A Schur complement for Rydberg atoms with blockade on a graph of six sites and nine bonds

The bonds ⟨ij⟩ are 1–2, 1–3, 2–4, 3–4, 3–5, 3–6, 4–5, 4–6, 5–6. Each atom is 0 or 1 (excited, at energy δ), and bonded atoms are never both excited. Each allowed flip has amplitude −g. Enclose the lowest eigenvalue E₀ for
  (a) g = 1; δ = 1
  (b) g = 1 on sites 5, 6 and 2 elsewhere; δ = −6 on sites 1, 2, −4 on sites 3, 4 and 2 elsewhere
  (c) g = 2 on sites 3, 4 and 1 elsewhere; δ = −3 on sites 1, 2, 1 on sites 3, 4 and −2 elsewhere

Bounds, including intermediate ones, are rounded outwards (lower ones down, upper ones up). Percentages come from the rounded numbers as printed.

(a) No off-diagonal element is positive, so by Perron–Frobenius some ground state is nonnegative and has every symmetry. Up to the site permutations (5 6) and (1 2)(3 4), the amplitudes (with their weights) are ψ₁ on 000000 (1), ψ₂ on 100000 (2), ψ₃ on 001000 (2), ψ₄ on 000010 (2), ψ₅ on 100100 (2), ψ₆ on 100010 (4). The weight w counts the configurations that share an amplitude. H is symmetric for the squared norm Σ wψ², and ⟨H⟩ = Σ wψ(Hψ)/Σ wψ². On the amplitudes, H acts as
  (Hψ)₁ = −2ψ₂ − 2ψ₃ − 2ψ₄
  (Hψ)₂ = −ψ₁ + ψ₂ − ψ₅ − 2ψ₆
  (Hψ)₃ = −ψ₁ + ψ₃ − ψ₅
  (Hψ)₄ = −ψ₁ + ψ₄ − 2ψ₆
  (Hψ)₅ = −ψ₂ − ψ₃ + 2ψ₅
  (Hψ)₆ = −ψ₂ − ψ₄ + 2ψ₆

Single out ψ₁, which has the lowest diagonal entry. Call its index a, and write Hₐₖ for the coefficient of ψₖ in (Hψ)ₐ. The block Q of the other amplitudes has no positive off-diagonal element. So for any positive vector u, it exceeds the diagonal matrix of the ratios dₖ = (Qu)ₖ/uₖ by a sum of squares. Eliminating those amplitudes then proves H ≥ E, if E is below every dₖ and Σₖ HₐₖHₖₐ/(dₖ − E) ≤ Hₐₐ − E. With u = (1, …, 1) the ratios are −2, 0, −1, 0, 0, and E = −3.23 passes:
  2/(−2 + 3.23) + 2/(0 + 3.23) + 2/(−1 + 3.23) ≤ 3.1421 ≤ 3.23.

With u = (16, 12, 14, 7, 7) the ratios are −5/16, 5/12, 0, −2, −16/7, and E = −2.45 passes:
  2/(−5/16 + 2.45) + 2/(5/12 + 2.45) + 2/(0 + 2.45) ≤ 2.4497 ≤ 2.45.

For an upper bound, ψ = (15, 7, 5, 6, 3, 3) has Hψ = (−36, −17, −13, −15, −6, −7) and ⟨H⟩ = (−540 − 238 − 130 − 180 − 36 − 84)/(225 + 98 + 50 + 72 + 18 + 36) = −1208/499 ≤ −2.4208. Second-order perturbation theory, Hₐₐ − Σₖ HₐₖHₖₐ/(Hₖₖ − Hₐₐ), gives −2 − 2 − 2 = −6, provably too low.

Hence −2.45 ≤ E₀ ≤ −2.4208, a gap of 1.2% of the trial energy's depth below the best unsymmetrized configuration (at 0). Numerically (uncertified) E₀ ≈ −2.4232, so the lower bound has 92% of the slack.

(b) Now
  (Hψ)₁ = −4ψ₂ − 4ψ₃ − 2ψ₄
  (Hψ)₂ = −2ψ₁ − 6ψ₂ − 2ψ₅ − 2ψ₆
  (Hψ)₃ = −2ψ₁ − 4ψ₃ − 2ψ₅
  (Hψ)₄ = −ψ₁ + 2ψ₄ − 4ψ₆
  (Hψ)₅ = −2ψ₂ − 2ψ₃ − 10ψ₅
  (Hψ)₆ = −ψ₂ − 2ψ₄ − 4ψ₆

Single out ψ₅. With u = (1, …, 1) the ratios are −10, −10, −6, −3, −7, and E = −12.35 passes:
  4/(−10 + 12.35) + 4/(−6 + 12.35) ≤ 2.3321 ≤ −10 + 12.35 = 2.35.

With u = (4, 6, 4, 1, 2) the ratios are −21/2, −8, −6, −10, −8, and E = −11.76 passes:
  4/(−8 + 11.76) + 4/(−6 + 11.76) ≤ 1.7583 ≤ −10 + 11.76 = 1.76.

For an upper bound, ψ = (7, 12, 8, 1, 24, 2) has Hψ = (−82, −138, −94, −13, −280, −22) and ⟨H⟩ = (−574 − 3312 − 1504 − 26 − 13440 − 176)/(49 + 288 + 128 + 2 + 1152 + 16) = −6344/545 ≤ −11.6403. Second-order perturbation theory gives −10 − 1 − 2/3 ≈ −11.667, within the bounds.

Hence −11.76 ≤ E₀ ≤ −11.6403, a gap of 7.3% of the trial energy's depth below the best unsymmetrized configuration (at −10). Numerically E₀ ≈ −11.6420, so the lower bound has 99% of the slack.

(c) Now
  (Hψ)₁ = −2ψ₂ − 4ψ₃ − 2ψ₄
  (Hψ)₂ = −ψ₁ − 3ψ₂ − 2ψ₅ − 2ψ₆
  (Hψ)₃ = −2ψ₁ + ψ₃ − ψ₅
  (Hψ)₄ = −ψ₁ − 2ψ₄ − 2ψ₆
  (Hψ)₅ = −2ψ₂ − ψ₃ − 2ψ₅
  (Hψ)₆ = −ψ₂ − ψ₄ − 5ψ₆

Single out ψ₆. With u = (8, 12, 3, 7, 6) the ratios are −25/4, −14/3, −19/3, −22/7, −13/2, and E = −6.61 passes:
  2/(−14/3 + 6.61) + 2/(−22/7 + 6.61) ≤ 1.6061 ≤ −5 + 6.61 = 1.61.

For an upper bound, ψ = (9, 14, 3, 8, 7, 14) has Hψ = (−56, −93, −22, −53, −45, −92) and ⟨H⟩ = (−504 − 2604 − 132 − 848 − 630 − 5152)/(81 + 392 + 18 + 128 + 98 + 784) = −9870/1501 ≤ −6.5756. Second-order perturbation theory gives −5 − 1 − 2/3 ≈ −6.667, provably too low.

Hence −6.61 ≤ E₀ ≤ −6.5756, a gap of 2.2% of the trial energy's depth below the best unsymmetrized configuration (at −5). Numerically E₀ ≈ −6.5772, so the lower bound has 95% of the slack.